A lower bound worked in full for HBPH⁺, (3e, 3o)

The model geometry is planar Cs, with these bond lengths in Å: B–P 1.82; B–H1 1.19; P–H2 1.44. Angles: P–B–H1 180°, H2–P–B 82°. H is the Coulomb Hamiltonian of 3 electrons in the 3 natural orbitals of a ²A″ CASSCF/cc-pVDZ solution, with 9 inner orbitals (8 a′, 1 a″) kept full.

Orbitals (Cs labels; main atomic weights):
1 (a′): σ(P–H2); P 3p 47%, H2 1s 43%
2 (a″): π(B–P); P 3p 74%, B 2p 25%
3 (a′): σ*(P–H2); H2 1s 51%, P 3p 32%

With E_pq = Σ_σ a†_pσ a_qσ, and leaving out the constant energy of the nuclei and inner orbitals, H = Σ h_pq E_pq + ½ Σ (pq|rs)(E_pq E_rs − δ_qr E_ps). The integrals below, rounded to whole millihartrees (mEh), define this finite model, whose lower bounds say nothing about the continuum. Those not related to them by permutation symmetry are zero.
h₁₁ = −1647, h₂₂ = −1294, h₃₃ = −1055, h₁₃ = −59
(11|11) = 526, (22|22) = 385, (33|33) = 541, (11|22) = 336, (11|33) = 514, (22|33) = 335
(12|12) = 14, (13|13) = 139, (23|23) = 15
(11|13) = 95, (12|23) = −11, (13|22) = −38, (13|33) = 117

Enclose its lowest doublet energy E by a trial state and a certificate short enough to check.

Energy bounds are rounded outwards (lower ones down, upper ones up), and floors on eigenvalues and the certificate's constant are rounded down. Gaps come from the printed energies.

The determinant Φ with occupations |210⟩ has E₀ = 2h₁₁ + h₂₂ + (11|11) + 2(11|22) − (12|12) = −3404. These orthogonal functions have its spin:
E₃₁²Φ/2, with coupling to Φ (13|13) = 139, lies −2h₁₁ + 2h₃₃ − (11|11) + (33|33) − 2(11|22) + 2(22|33) + (12|12) − (23|23) = 1196 above it
E₂₁E₃₂Φ, with squared norm 2 and coupling to Φ −h₁₃ − (11|13) + 2(12|23) − (13|22) = −20
On Φ and these, H − E₀ has the lower triangle [0; 139, 1196; −20, −9, 1060]. The coefficients 1, −0.11, 0.02 give E ≤ −3404 − 16.4448/1.0129 ≤ −3420.23. Full CI, which is numerically exact, gives E ≤ −3420.402, so the correlation energy E₀ − E is 16.402 mEh.

On 3 electrons, H is a sum over pairs of K = (h + h′)/2 + v, where h and h′ act on the pair's two electrons and v is their repulsion. A doublet has on average 1.5 singlet and 1.5 triplet pairs. Each costs at least K's lowest eigenvalue for its spin (the D condition). The normalized pair 11 has 2×(−1647)/2 + 526 = −1121.0, and 12 has (−1647 − 1294)/2 + 336 ± 14. Here are K's blocks, as rounded lower triangles, each with a floor on its eigenvalues that was proved by exact elimination.
Singlet 11, 13, 22, 33: [−1121.0; 92.6, −698.0; 14.0, −15.6, −909.0; 139.0, 123.7, 15.0, −514.0] ≥ −1161.5
Singlet 12, 23: [−1120.5; −78.5, −824.5] ≥ −1140.1
Triplet 12, 23: [−1148.5; 56.5, −854.5] ≥ −1159.0
Triplet 13: −976.0
So E ≥ −1.5×1161.5 − 1.5×1159.0 ≥ −3480.8, a gap of 368% of the correlation energy.

Holes give the Q condition. The full shell has the Fock elements F₁₁ = −1647 + 526 + 2×336 − 14 + 2×514 − 139 = 426, F₂₂ = −1294 + 385 + 2×336 − 14 + 2×335 − 15 = 404, F₃₃ = −1055 + 541 + 2×514 − 139 + 2×335 − 15 = 1030 and F₁₃ = 88, and the energy tr(h + F) = −2136. Its 3 holes have −F for h and the same repulsion, and form 1.5 singlet and 1.5 triplet pairs.
Singlet 11, 13, 22, 33: [100.0; 72.1, −75.0; 14.0, −15.6, −19.0; 139.0, 103.2, 15.0, −489.0] ≥ −536.7
Singlet 12, 23: [−65.0; −93.0, −367.0] ≥ −393.4
Triplet 12, 23: [−93.0; 71.0, −397.0] ≥ −412.8
Triplet 13: −353.0
So E ≥ −2136 − 1.5×536.7 − 1.5×412.8 ≥ −3560.3, a gap of 853%.

Subtracting squares first does better. Let γ_pq = ⟨E_pq⟩ and Γ_pq,rs = Σ_στ ⟨a†_pσ a†_qτ a_sτ a_rσ⟩ = Γ_qp,sr = Γ_rs,pq in a real state, so that ⟨H⟩ = Σ h_pq γ_pq + ½ Σ (pr|qs) Γ_pq,rs. ‖B‖² is ⟨B†B⟩ summed over any spin components, P†_pq = a†_p↑a†_q↓ + a†_q↑a†_p↓ (one term if p = q), and σ_pq = a†_p σ a_q with Pauli's matrices.
s₁ = ‖P†₁₃ + 0.7P†₁₁ + 0.08P†₃₃‖² = 2.4964 − 1.49γ₁₁ − 1.0064γ₃₃ − 1.56γ₁₃ + 0.245Γ₁₁,₁₁ + Γ₁₃,₁₃ + Γ₁₃,₃₁ + 0.0032Γ₃₃,₃₃ + 1.4Γ₁₁,₁₃ + 0.056Γ₁₁,₃₃ + 0.16Γ₁₃,₃₃
s₂ = ‖P†₂₂ + 0.17P†₁₁‖² = 1.0289 − 0.0289γ₁₁ − γ₂₂ + 0.01445Γ₁₁,₁₁ + 0.5Γ₂₂,₂₂ + 0.17Γ₁₁,₂₂
s₃ = ‖σ₁₃ − 0.11σ₃₁ + 0.04σ₂₂‖² = 0.0363γ₁₁ + 0.0048γ₂₂ + 3γ₃₃ − 2.0242Γ₁₃,₁₃ − 1.0121Γ₁₃,₃₁ − 0.0048Γ₂₂,₂₂ + 0.66Γ₁₁,₃₃ − 0.1424Γ₁₂,₂₃ − 0.0712Γ₁₂,₃₂

In ⟨H⟩ − 156.8s₁ − 62.4s₂ − 163.9s₃, these coefficients change:
constant: −2.4964×156.8 − 1.0289×62.4 ≥ −455.64
γ₁₁: −1647 + 1.49×156.8 + 0.0289×62.4 − 0.0363×163.9 ≈ −1417.51
γ₂₂: −1294 + 62.4 − 0.0048×163.9 ≈ −1232.39
γ₃₃: −1055 + 1.0064×156.8 − 3×163.9 ≈ −1388.9
γ₁₃: −118 + 1.56×156.8 ≈ 126.61
Γ₁₁,₁₁: 263 − 0.245×156.8 − 0.01445×62.4 ≈ 223.68
Γ₁₃,₁₃: 514 − 156.8 + 2.0242×163.9 ≈ 688.97
Γ₁₃,₃₁: 139 − 156.8 + 1.0121×163.9 ≈ 148.08
Γ₂₂,₂₂: 192.5 − 0.5×62.4 + 0.0048×163.9 ≈ 162.09
Γ₃₃,₃₃: 270.5 − 0.0032×156.8 ≈ 270
Γ₁₁,₁₃: 190 − 1.4×156.8 = −29.52
Γ₁₁,₂₂: 14 − 0.17×62.4 ≈ 3.39
Γ₁₁,₃₃: 139 − 0.056×156.8 − 0.66×163.9 ≈ 22.05
Γ₁₂,₂₃: −22 + 0.1424×163.9 ≈ 1.34
Γ₁₂,₃₂: −76 + 0.0712×163.9 ≈ −64.33
Γ₁₃,₃₃: 234 − 0.16×156.8 ≈ 208.91
Sharing each, unrounded, among its equal moments gives new integrals, and a new K.
Singlet 11, 13, 22, 33: [−970.15; 23.89, −566.16; 3.39, −15.56, −908.21; 22.05, 192.49, 15.00, −848.90] ≥ −974.97
Singlet 12, 23: [−974.95; 0.16, −960.64] ≥ −974.96
Triplet 12, 23: [−1002.95; 1.18, −990.64] ≥ −1003.07
Triplet 13: at least −862.33
So E ≥ −455.64 − 1.5×974.97 − 1.5×1003.07 = −3422.70, a gap of 14%, and with the short trial state −3422.70 ≤ E ≤ −3420.23.

What each square buys, with the weights optimized afresh each time:
square | E ≥ with those up to it | E ≥ with all but it
s₁ | −3439.7 | −3478.7
s₂ | −3433.9 | −3439.7
s₃ | −3422.7 | −3433.9

A semidefinite program over all squares of aa, a†a† and a†a (DQG) certifies −3420.526 (a gap of 0.76%, in 0.02 s). Adding T1 and T2′, the sums of two squares of cubic operators whose three-electron terms cancel, gives −3420.403 (exact but for rounding).